Two electrons on a ring with two barriers

Two electrons (ħ = m = 1) move in the continuum on a ring of circumference 4, with −2 ≤ x ≤ 2, in the potential v(x) = 0.2χ[−1.5, −0.5] + χ[0.75, 1.25], where χ is 1 on its interval and 0 elsewhere. They have the softened Coulomb repulsion w(r) = 0.5/√(r² + 1) along the chord r = (4/π)|sin(πΔx/4)|. E is the lowest singlet without flux. What does a flux Φ of half a quantum do?

Bounds, including those on w and one-electron levels, are rounded outwards (lower ones down, upper ones up). Tabulated gaps come from the printed numbers.

The lowest one-electron levels are:
Φ | orbital | free wavenumber | energy to first order in v | certified at least
0 | 1 | 0 | 0 + 0.175 | 0.157
0 | 2, 3 | ±(1/2)π | 1.234 + 0.175 ± 0.144 | 1.263, 1.546
½ | 1, 2 | ±(1/4)π | 0.308 + 0.175 ± 0.077 | 0.404, 0.532
Dropping w gives E ≥ 2 × 0.157 = 0.314, and w ≥ w(4/π) ≥ 0.308 raises that to 0.622.

A preliminary trial state gives E ≤ 0.71. Bazley's inequality w ≥ P[P(w + c)⁻¹P]⁻¹P − c holds for any projection P and shift c > 0. If P keeps the orbital products with energy under the cutoff 0.71 + c, all others stay at or above 0.71, and a finite matrix gives the bound. For the orbitals (1,1) alone, ⟨w⟩ ≈ 0.388 would become 1/0.9223 − 0.7 ≈ 0.384 at c = 0.7. The cutoff 1.41 keeps one singlet and gives 0.699. The final trial state's main configurations in the first eight orbitals have these uncertified weights.
orbitals | energy | in that matrix's lowest state | in the final trial state
(1,1) | 2 × 0.157 = 0.314 | 1.0000 | 0.9993
(2,2) | 2 × 1.263 = 2.526 | left out | 0.0005
(3,3) | 2 × 1.546 = 3.092 | left out | 0.0002
all others | – | under 0.0005 | under 0.0005

Rayleigh–Ritz gives upper bounds, and gaps are relative to w's effect, 0.388.
c | cutoff | states | lower | upper | gap | time
0.7 | 1.41 | 1 | 0.6995 | 0.7036 | 1.1% | 20 ms
3 | 3.71 | 6 | 0.701738 | 0.701789 | 0.013% | 20 ms
10 | 10.71 | 15 | 0.701762 | 0.701776 | 0.0036% | 20 ms
So 0.701762 ≤ E ≤ 0.701776. Even without w, the enclosures of the orbital energies would leave a gap of 1.3×10⁻⁵. The trial state has ⟨w⟩ ≈ 0.385 and largest natural occupations 1.999, 0.001, under 0.001, under 0.001.

The same method encloses the other states.
state | bound without w | main orbitals and weight | lower | upper | minus E
lowest triplet at Φ = 0 | 1.420 | (1,2), over 99% | 1.7605143 | 1.7605234 | [1.0587383, 1.0587614]
lowest singlet at Φ = ½ | 0.808 | (1,1), 99% | 1.2119820 | 1.2119851 | [0.5102060, 0.5102231]
lowest triplet at Φ = ½ | 0.936 | (1,2), over 99% | 1.277044 | 1.277063 | [0.575268, 0.575301]
The flux raises the ground state by between 0.5102060 and 0.5102231. The ground state is a singlet at both fluxes.

Other repulsions give:
w | ground state at Φ = 0 | at Φ = ½ | shift
0.05/√(r² + 1) | singlet [0.35410, 0.35412] | singlet [0.84914, 0.84915] | [0.49502, 0.49505]
0.125/√(r² + 1) | singlet [0.41224, 0.41227] | singlet [0.91010, 0.91012] | [0.49783, 0.49788]
0.25/√(r² + 1) | singlet [0.50897, 0.50899] | singlet [1.01128, 1.01129] | [0.50229, 0.50232]
0.75/√(r² + 1) | singlet [0.89366, 0.89369] | singlet [1.41045, 1.41046] | [0.51676, 0.51680]